Overlapping pair projectors on a graph of six sites and six bonds

Each site has d states, and Pᵢⱼ projects two sites on the pair state (i,j) = Σₖ|kk⟩/√d. Enclose the lowest eigenvalue E₀ of
  (a) H = −2P₁₂ − 2P₂₃ − 2P₂₄ − 2P₂₅ − 2P₂₆ − P₅₆, with d = 5
  (b) H = −P₁₂ − P₂₃ − P₂₄ − 2P₂₅ − 2P₂₆ − 2P₅₆, with d = 3
  (c) H = −3P₁₂ − 3P₂₃ − 3P₂₄ − 3P₂₅ − 3P₂₆ − 2P₅₆, with d = 3

Bounds, including intermediate ones, are rounded outwards (lower ones down, upper ones up). Percentages come from the rounded numbers as printed.

(a) Giving each term its own lowest eigenvalue, E₀ ≥ −11. Two projectors that share a site obey PP′P = P/d², so their ranges overlap by 1/d. Divide each bond's coupling into weights w for its two ends. Around one site, Σ wP is then at most the top eigenvalue of the Gram matrix with diagonal w and other entries √(ww′)/d. That matrix is diagonal plus rank one, so a number λ, no less than any w, is at least that eigenvalue if Σ w/(dλ − (d − 1)w) ≤ 1. Split −H into the left sides of
  2P₁₂ + 2P₂₃ + 2P₂₄ + (3/2)P₂₅ + (3/2)P₂₆ ≤ 3.29, as 2/8.45 + 2/8.45 + 2/8.45 + 1.5/10.45 + 1.5/10.45 ≤ 0.9972
  (1/2)P₂₅ + (1/2)P₅₆ ≤ 0.6, as 0.5/1 + 0.5/1 = 1
  (1/2)P₂₆ + (1/2)P₅₆ ≤ 0.6, as 0.5/1 + 0.5/1 = 1
So E₀ ≥ −4.49.

For an upper bound, take a + b + c with a = (1,2)(3,4)(5,6), b = (1,3)(2,4)(5,6), c = (1,4)(2,3)(5,6). Two such products, drawn together, form loops, and overlap by d^(loops − pairs). Pᵢⱼ multiplies that by 1 if i and j are an odd number of steps apart on a loop, by 1/d if an even number, and by 1/d² if on different loops. So
  ⟨a|H|a⟩ = −(3 + 8/25) = −83/25
  ⟨a|b⟩ = 1/5, ⟨a|H|b⟩ = −(1/5)(5 + 2/5 + 4/25) = −139/125
  ⟨a|c⟩ = 1/5, ⟨a|H|c⟩ = −(1/5)(5 + 2/5 + 4/25) = −139/125
  ⟨b|H|b⟩ = −(3 + 8/25) = −83/25
  ⟨b|c⟩ = 1/5, ⟨b|H|c⟩ = −(1/5)(5 + 2/5 + 4/25) = −139/125
  ⟨c|H|c⟩ = −(3 + 8/25) = −83/25
and ⟨H⟩ = [−83/25 + 2·(−139/125) + 2·(−139/125) − 83/25 + 2·(−139/125) − 83/25]/[1 + 2·(1/5) + 2·(1/5) + 1 + 2·(1/5) + 1] = −3.96.

Hence −4.49 ≤ E₀ ≤ −3.96, a gap of 15% of the trial energy's depth below the spectrum's mean (at −11/25).

(b) Term by term, E₀ ≥ −9. Split −H into the left sides of
  P₁₂ + P₂₃ + P₂₄ + P₂₅ + P₂₆ ≤ 7/3, as 1/5 + 1/5 + 1/5 + 1/5 + 1/5 = 1
  P₂₅ + P₅₆ ≤ 4/3, as 1/2 + 1/2 = 1
  P₂₆ + P₅₆ ≤ 4/3, as 1/2 + 1/2 = 1
So E₀ ≥ −5.

For an upper bound, take 2a + b + c with a = (1,2)(3,4)(5,6), b = (1,5)(2,6)(3,4), c = (1,6)(2,5)(3,4). So
  ⟨a|H|a⟩ = −(3 + 6/9) = −11/3
  ⟨a|b⟩ = 1/3, ⟨a|H|b⟩ = −(1/3)(5 + 2/3 + 2/9) = −53/27
  ⟨a|c⟩ = 1/3, ⟨a|H|c⟩ = −(1/3)(5 + 2/3 + 2/9) = −53/27
  ⟨b|H|b⟩ = −(2 + 7/9) = −25/9
  ⟨b|c⟩ = 1/3, ⟨b|H|c⟩ = −(1/3)(4 + 3/3 + 2/9) = −47/27
  ⟨c|H|c⟩ = −(2 + 7/9) = −25/9
and ⟨H⟩ = [4·(−11/3) + 4·(−53/27) + 4·(−53/27) − 25/9 + 2·(−47/27) − 25/9]/[4 + 4·(1/3) + 4·(1/3) + 1 + 2·(1/3) + 1] = −38/9 ≤ −4.2222.

Hence −5 ≤ E₀ ≤ −4.2222, a gap of 24% of the trial energy's depth below the spectrum's mean (at −1). Numerically (uncertified) E₀ ≈ −4.6050, so the lower bound has 51% of the slack.

(c) Term by term, E₀ ≥ −17. Split −H into the left sides of
  3P₁₂ + 3P₂₃ + 3P₂₄ + (5/2)P₂₅ + (5/2)P₂₆ ≤ 6.56, as 3/13.68 + 3/13.68 + 3/13.68 + 2.5/14.68 + 2.5/14.68 ≤ 0.9985
  (1/2)P₂₅ + P₅₆ ≤ 1.1, as 0.5/2.3 + 1/1.3 ≤ 0.9867
  (1/2)P₂₆ + P₅₆ ≤ 1.1, as 0.5/2.3 + 1/1.3 ≤ 0.9867
So E₀ ≥ −8.76.

For an upper bound, take a + b + c with a = (1,2)(3,4)(5,6), b = (1,3)(2,4)(5,6), c = (1,4)(2,3)(5,6). So
  ⟨a|H|a⟩ = −(5 + 12/9) = −19/3
  ⟨a|b⟩ = 1/3, ⟨a|H|b⟩ = −(1/3)(8 + 3/3 + 6/9) = −29/9
  ⟨a|c⟩ = 1/3, ⟨a|H|c⟩ = −(1/3)(8 + 3/3 + 6/9) = −29/9
  ⟨b|H|b⟩ = −(5 + 12/9) = −19/3
  ⟨b|c⟩ = 1/3, ⟨b|H|c⟩ = −(1/3)(8 + 3/3 + 6/9) = −29/9
  ⟨c|H|c⟩ = −(5 + 12/9) = −19/3
and ⟨H⟩ = [−19/3 + 2·(−29/9) + 2·(−29/9) − 19/3 + 2·(−29/9) − 19/3]/[1 + 2·(1/3) + 2·(1/3) + 1 + 2·(1/3) + 1] = −23/3 ≤ −7.6666.

Hence −8.76 ≤ E₀ ≤ −7.6666, a gap of 19% of the trial energy's depth below the spectrum's mean (at −17/9). Numerically E₀ ≈ −8.3247, so the upper bound has 60% of the slack.